Stability against breakup of charges (+2, −2, −2, +3) of masses (2, 1.5, 1.5, 1) in a plane

Four point charges move in a continuous plane, with H = Σ pᵢ²/2mᵢ + Σᵢ<ⱼ qᵢqⱼ/rᵢⱼ and ħ = 1. Particles 1 to 4 have charges +2, −2, −2, +3 and masses 2, 1.5, 1.5, 1. E is the bottom of the spectrum, at zero total momentum, with identical particles symmetric in space. Labels such as 12 name groups of particles. Is there a bound state, and by how much?

All bounds are rounded outwards (lower ones down, upper ones up), with T and the required −V rounded up. Percentages come from the printed numbers and, except the first trial function's, are rounded down.

By the HVZ theorem the continuum starts at the lowest breakup into two fragments. A trial energy proves binding only against lower bounds on those. A fragment with no attraction counts as 0, and a pair with attraction −g/r and ν = 1/mᵢ + 1/mⱼ has −2g²/ν. Triples are bounded below by a verified local energy (Barta) or by their pairs. Upper bounds come from Gaussians or from their own breakups. Rounded outwards:
12, 13: g = 4, ν = 7/6, energy [−27.429, −27.428]
24, 34: g = 6, ν = 5/3, energy −43.2
123: [−30.903, −30.655], at least 11% below its pair 12
124, 134: [−43.260, −43.200], not shown to be below its pair 24
234: [−59.689, −59.329], at least 37% below its pair 24

The breakups, up to symmetry, are:
fragments | their charges | energy
12 + 34 | 0, +1 | [−70.629, −70.628]
234 + 1 | −1, +2 | [−59.689, −59.329]
124 + 3 | +3, −2 | [−43.260, −43.200]
123 + 4 | −2, +3 | [−30.903, −30.655]
14 + 23 | +5, −4 | 0
The lowest is 12 + 34.

A first trial function is exp(−Σ aᵢⱼrᵢⱼ²), with a₁₂ = a₁₃ = 5.9, a₂₄ = a₃₄ = 10 and the rest zero. Its kinetic energy is Σaν ≈ (2 × 5.9 × 7/6 + 2 × 10 × 5/3) ≈ 47.1. Each ⟨1/r⟩ is √(2π/Ω), where Ω is the pair's resistance in a network of conductances aᵢⱼ: Ω₁₂ = Ω₁₃ = 0.1162, Ω₁₄ = 0.1347, Ω₂₃ = 0.1258, Ω₂₄ = Ω₃₄ = 0.08145. The potential energy is −8 × 7.353 + 6 × 6.830 + 4 × 7.067 − 12 × 8.783 ≈ −95.0. The total, about −47.9, is 32% short of −70.629.

Sums of such Gaussians, symmetrized and with every aᵢⱼ locally optimized as a random search adds terms, under a growing cap on their widths, give in ball arithmetic the upper bounds U. Margins are relative, and rounded down.
Gaussians | U | margin below −70.629 | seconds
1 | −57.0 | −19.3% | 0.06
3 | −70.2 | −0.608% | 0.1
8 | −76.1 | 7.74% | 0.3
20 | −77.795 | 10.1% | 0.8
60 | −78.139 | 10.6% | 2.1
200 | −78.167 | 10.6% | 9.6

U first passes −70.629 with eight Gaussians. The system is bound, by at least 7.53. A separate splitting of H into triples gives E ≥ −90.79, so the binding energy is at most 20.2.

In the last trial state (⟨1/r⟩ is rounded so as to raise the energy, and ⟨r⟩ is uncertified):
pairs | qᵢqⱼ | ⟨1/r⟩ | ⟨r⟩ | ⟨r⟩ of the pair alone
12, 13 | −4 | 10.051 | 0.205 | 0.146
14 | +6 | 5.6844 | 0.265 | –
23 | +4 | 6.5484 | 0.241 | –
24, 34 | −6 | 11.352 | 0.187 | 0.139
Its potential energy is thus V ≤ −156.33, and its kinetic energy is found to be T ≤ 23.105/m₁ + 27.373/m₂ + 27.373/m₃ + 30.119/m₄. For other masses the same state, best dilated, gives E ≤ −V²/(4T). That proves binding if it's below each breakup whose fragments don't have opposite charges, since a 1/r tail binds any that do. For example:
change | T | E ≤ | those breakups ≥ | verdict
m₁ × 0.8 | 81.057 | −75.37 | −67.98 (12 + 34) | bound
m₁ × 1.25 | 75.859 | −80.54 | −73.20 (12 + 34) | bound
m₂ × 0.8 | 82.731 | −73.85 | −67.20 (12 + 34) | bound
m₂ × 1.25 | 74.520 | −81.98 | −74.39 (13 + 24) | bound
m₄ × 0.8 | 85.699 | −71.29 | −65.00 (12 + 34) | bound
m₄ × 1.25 | 72.146 | −84.68 | −76.52 (12 + 34) | bound
m₂ and m₃ × 0.8 | 87.294 | −69.99 | −63.28 (12 + 34) | bound
m₂ and m₃ × 1.25 | 70.870 | −86.21 | −77.93 (12 + 34) | bound
At the original masses it's enough that −V ≥ 148.61 > √(4 × 78.169 × 70.629). The repulsions add up to at most 60.30 and can only raise thresholds, so they could all be 12% stronger.